Rydberg blockade on a 17-site patch of the square lattice, at detuning Δ = 0

17 atoms sit on a square grid of spacing 1 (dots are empty):
  .  .  .  .  1  2
  .  .  .  3  4  .
  .  .  .  5  6  .
  .  7  8  9 10 11
 12 13 14 15  .  .
 16  .  . 17  .  .
A radius of 1.6 blockades 36 pairs. No such pair may be doubly excited. In units of half the Rabi frequency, H = −Σ σˣᵢ − Δk on the allowed configurations, where k counts excited atoms and Δ = 0. Bound the lowest energy E₀.

Bounds, including those on Hψ/ψ, ⟨k⟩ and the cliques' levels, are rounded outwards (lower ones down, upper ones up). Widths come from the printed bounds.

Keeping the blockade only inside the cliques {1,2}, {3,4,5,6}, {7}, {8,9,14,15}, {10,11}, {12,13,16}, {17} enlarges the space, which can only lower the energy. Each clique is then a superatom whose drive grows as √size, with lowest level −√4 = −2, −√3 > −1.733, −√2 > −1.415 and −√1 = −1, so E₀ ≥ −2×2 − 1.733 − 2×1.415 − 2×1 = −10.563.

Off-diagonal elements are ≤ 0, so E₀ ≥ min Hψ/ψ for any ψ > 0 (Barta). The N(k) configurations with k excitations leave at most F(k) atoms free to be excited. Take ψ = 0.64ᵏ. Then Hψ/ψ (last column) is lowest for an excited set that leaves the most free:
k | N | such a set | its free atoms | F | −k/0.64 − 0.64F ≥
0 | 1 | {} | {1…17} | 17 | −10.88
1 | 17 | {2} | {3,5…17} | 14 | −10.53
2 | 100 | {2,3} | {7…17} | 11 | −10.17
3 | 253 | {2,3,11} | {7,8,9,12…17} | 9 | −10.45
4 | 281 | {2,3,11,16} | {7,8,9,14,15,17} | 6 | −10.09
5 | 127 | {2,3,9,11,17} | {7,12,13,16} | 4 | −10.38
6 | 21 | {2,3,7,9,11,16} | {17} | 1 | −10.02
7 | 1 | {2,3,7,9,11,16,17} | {} | 0 | −10.94
So this ψ gives E₀ ≥ −10.94. From above, ψ = 0.55ᵏ weights the rows by N×0.3025ᵏ ≈ 1, 5.14, 9.15, 7.00, 2.35, 0.322, 0.0161, 0.000232. The unrounded weights give ⟨k⟩ ≥ 2.223, so E₀ ≤ −(2/0.55)⟨k⟩ ≤ −8.08.

Now let ψ be any function of k. Barta gives E₀ ≥ −10.29 if every ratio r(k) = ψ(k+1)/ψ(k) has F(k)r(k) ≤ 10.29 − k/r(k−1). Rounding each down:
  r(0) = 10.29/17 → 0.605
  r(1) = (10.29 − 1/0.605)/14 → 0.616
  r(2) = (10.29 − 2/0.616)/11 → 0.64
  r(3) = (10.29 − 3/0.64)/9 → 0.622
  r(4) = (10.29 − 4/0.622)/6 → 0.643
  r(5) = (10.29 − 5/0.643)/4 → 0.628
  r(6) = (10.29 − 6/0.628)/1 → 0.735
and finally 10.29 − 7/0.735 ≈ 0.77 ≥ 0. This is a tridiagonal eigenproblem with squared off-diagonals (k+1)F(k) = 17, 28, 33, 36, 30, 24, 7. Rayleigh's upper bound replaces F(k) by its mean (k+1)N(k+1)/N(k), giving 17, 2²×100/17 ≈ 23.5, 3²×253/100 ≈ 22.8, 4²×281/253 ≈ 17.8, 5²×127/281 ≈ 11.3, 6²×21/127 ≈ 5.95, 7²×1/21 ≈ 2.33.

Or each excited atom brings its own factor:
atoms | neighbours | factor | true occupation ≈
2, 16 | 2: {1,4} | 0.71 | 0.30
11, 17 | 11: {6,10} | 0.81 | 0.34
1, 12 | 1: {2,3,4} | 0.6 | 0.11
3, 7 | 3: {1,4,5,6} | 0.71 | 0.21
4, 13 | 4: {1,2,3,5,6} | 0.36 | 0.05
10, 15 | 10: {5,6,9,11,15} | 0.49 | 0.07
5, 8 | 5: {3,4,6,8,9,10} | 0.51 | 0.09
6, 14 | 6: {3,4,5,9,10,11} | 0.31 | 0.04
9 | 9: {5,6,8,10,14,15} | 0.63 | 0.14
Of the 801 configurations, none is worse than the first of these three:
  {1,6,12,14} excited, none free: −2/0.6 − 2/0.31 ≥ −9.785
  {1,5,11,12,14} excited, none free: −2/0.6 − 1/0.51 − 1/0.81 − 1/0.31 ≥ −9.755
  {2,3,10,12,14} excited, none free: −2/0.71 − 1/0.49 − 1/0.6 − 1/0.31 ≥ −9.751
So E₀ ≥ −9.785, against −10.94 with one factor.

Barta's and Rayleigh's bounds, each optimized separately, with parameters counted after symmetry and widths relative to the 8.4293 that driving provably gains:
  ψ(k), from the two tridiagonal eigenvalues (7 parameters): [−10.2847, −8.1148], 26%
  a factor per excited atom (9 parameters): [−9.6672, −8.3945], 15%
  × a function of k (15 parameters, 0.1 s): [−9.2306, −8.4019], 9.8%
  × a factor per free atom (22 parameters, 0.2 s): [−8.5497, −8.4278], 1.4%
  × pair factors at distance 2 in the blockade graph (38 parameters, 0.4 s): [−8.4893, −8.4283], 0.72%
  eigenvector (all 801 configurations): [−8.4294, −8.4293]

Eigenvectors also give E₀ ≥ −7.8294 at Δ = −0.25 and −9.1068 at 0.25. By concavity in Δ, the ground state's ⟨k⟩ lies between 4(8.4293 − 7.8294) = 2.3996 and 4(9.1068 − 8.4293) = 2.71.